Is CaBr₂ linear or bent?

Let ρ be the departure of the Br–Ca–Br angle of CaBr₂ from 180°, in radians, and model the bend as motion in a whole plane with radius ρ. In cm⁻¹,

H = −0.297∇² + V, V = 1105ρ² + 500ρ⁴.

V was fitted to MP2/def2-TZVPP energies along a relaxed scan to ρ = 1.3 (rms error 3 cm⁻¹), and K = 0.297 comes from the mass-weighted length of that path's inner part; the rounded numbers define H. Its levels E(n, ℓ) have n radial nodes and angular momentum ℓ. Bound γ = 1 − 4[E(0,1) − E(0,0)]/[E(1,0) − E(0,0)], which is −1 for a harmonic linear molecule and +1 for a rigidly bent one. All claims are about this model, not about experiment.

Bounds, including derived ones, are rounded outwards (lower ones down, upper ones up). Slacks come from the printed numbers.

V is lowest at 180°, with harmonic quantum 2√(0.297·1105) = 36.23. Put t = ρ². The uncertainty relation in sector ℓ is ⟨−∇²⟩⟨t⟩ ≥ (ℓ + 1)², so a line under V(t) gives a bound. V exceeds its tangent at t = b by 500(t − b)². For ℓ = 0, b = 0.02 gives −0.200 + 2√(0.297·1125), so E(0,0) ≥ 36.35. For ℓ = 1, b = 0.03 gives −0.450 + 4√(0.297·1135), so E(0,1) ≥ 72.99. For ℓ = 2, b = 0.05 gives −1.250 + 6√(0.297·1155), so E(0,2) ≥ 109.87.

From above, the radial function ρ^p exp(−kt) has ⟨tʲ⟩ = (p + 1)…(p + j)/(2k)ʲ and kinetic energy 2Kk(1 + ℓ²/p), or 2Kk at ℓ = 0. For ℓ = 0, p = 0 and k = 30.9 give kinetic energy 18.35460 and ⟨V⟩ = 17.88026 + 0.26183, so E(0,0) ≤ 36.4967. For ℓ = 1, p = 1 and k = 31.2 give kinetic energy 37.06560 and ⟨V⟩ = 35.41667 + 0.77046, so E(0,1) ≤ 73.2528. For ℓ = 2, p = 2 and k = 31.4 give kinetic energy 55.95480 and ⟨V⟩ = 52.78662 + 1.52136, so E(0,2) ≤ 110.2628.

Barta's bound, the least local energy Hψ/ψ of a nodeless radial function, can follow the shape of V. The function exp(−37.3325t)(1 + 1.05t)^6.3 has local energy

(36.4924 + 77.1821t + 8.45747t² + 442.816t³ + 551.25t⁴)/(1 + 1.05t)²,

which dips to 36.49239 at t = 0 and 36.49243 at t = 0.034. The table gives its minimum, checked by Sturm's theorem, and each bound's slack, which is its distance to the opposite bound in the last row of the final table, relative to the zero-point energy 36.50.

ℓ | Barta's function | bound | slack | slack of the tangent | slack from above
0 | exp(−37.3325t)(1 + 1.05t)^6.3 | 36.4923 | 0.011% | 0.40% | 0.0014%
1 | ρ exp(−40.3425t)(1 + 0.732t)^13 | 73.2435 | 0.021% | 0.72% | 0.0040%
2 | ρ² exp(−39.084t)(1 + 0.858t)^9.5 | 110.242 | 0.050% | 1.1% | 0.0073%

E(1,0) has a node, so Barta's bound does not reach it. Write V = −2.738 + 1179ρ² + 500(ρ² − 0.074)², and replace the square of R = ρ² − 0.074 by RPR ≤ R², where P projects on N states of the oscillator in front, as Bazley and Fox do. That lowers every level and leaves a finite matrix. With Ritz values from above, in N + 1 states:

N | E(0,0) | E(0,1) | E(0,2) | E(1,0) | γ | time
1 | [36.37, 36.50] | [73.00, 73.26] | [109.88, 110.27] | [109.66, 110.53] | [−1.017, −0.968] | 10 ms
2 | [36.496160, 36.496203] | [73.251292, 73.251336] | [110.26014, 110.26018] | [110.01, 110.53] | [−1.000, −0.985] | 10 ms
3 | [36.496199, 36.496203] | [73.251322, 73.251336] | [110.26014, 110.26018] | [110.51645, 110.51651] | [−0.986221, −0.986218] | 10 ms

So in this model CaBr₂ is close to the linear limit. E(1,0) − E(0,2), which is zero for an oscillator, lies in [0.25627, 0.25637]; first order in 500ρ⁴ gives 2·500·0.297/1105 = 0.269.

Gaps and ratios use the printed bounds unless stated. Intermediate decimals and uncertified values are each rounded from full precision. The verdict uses the row N = 3.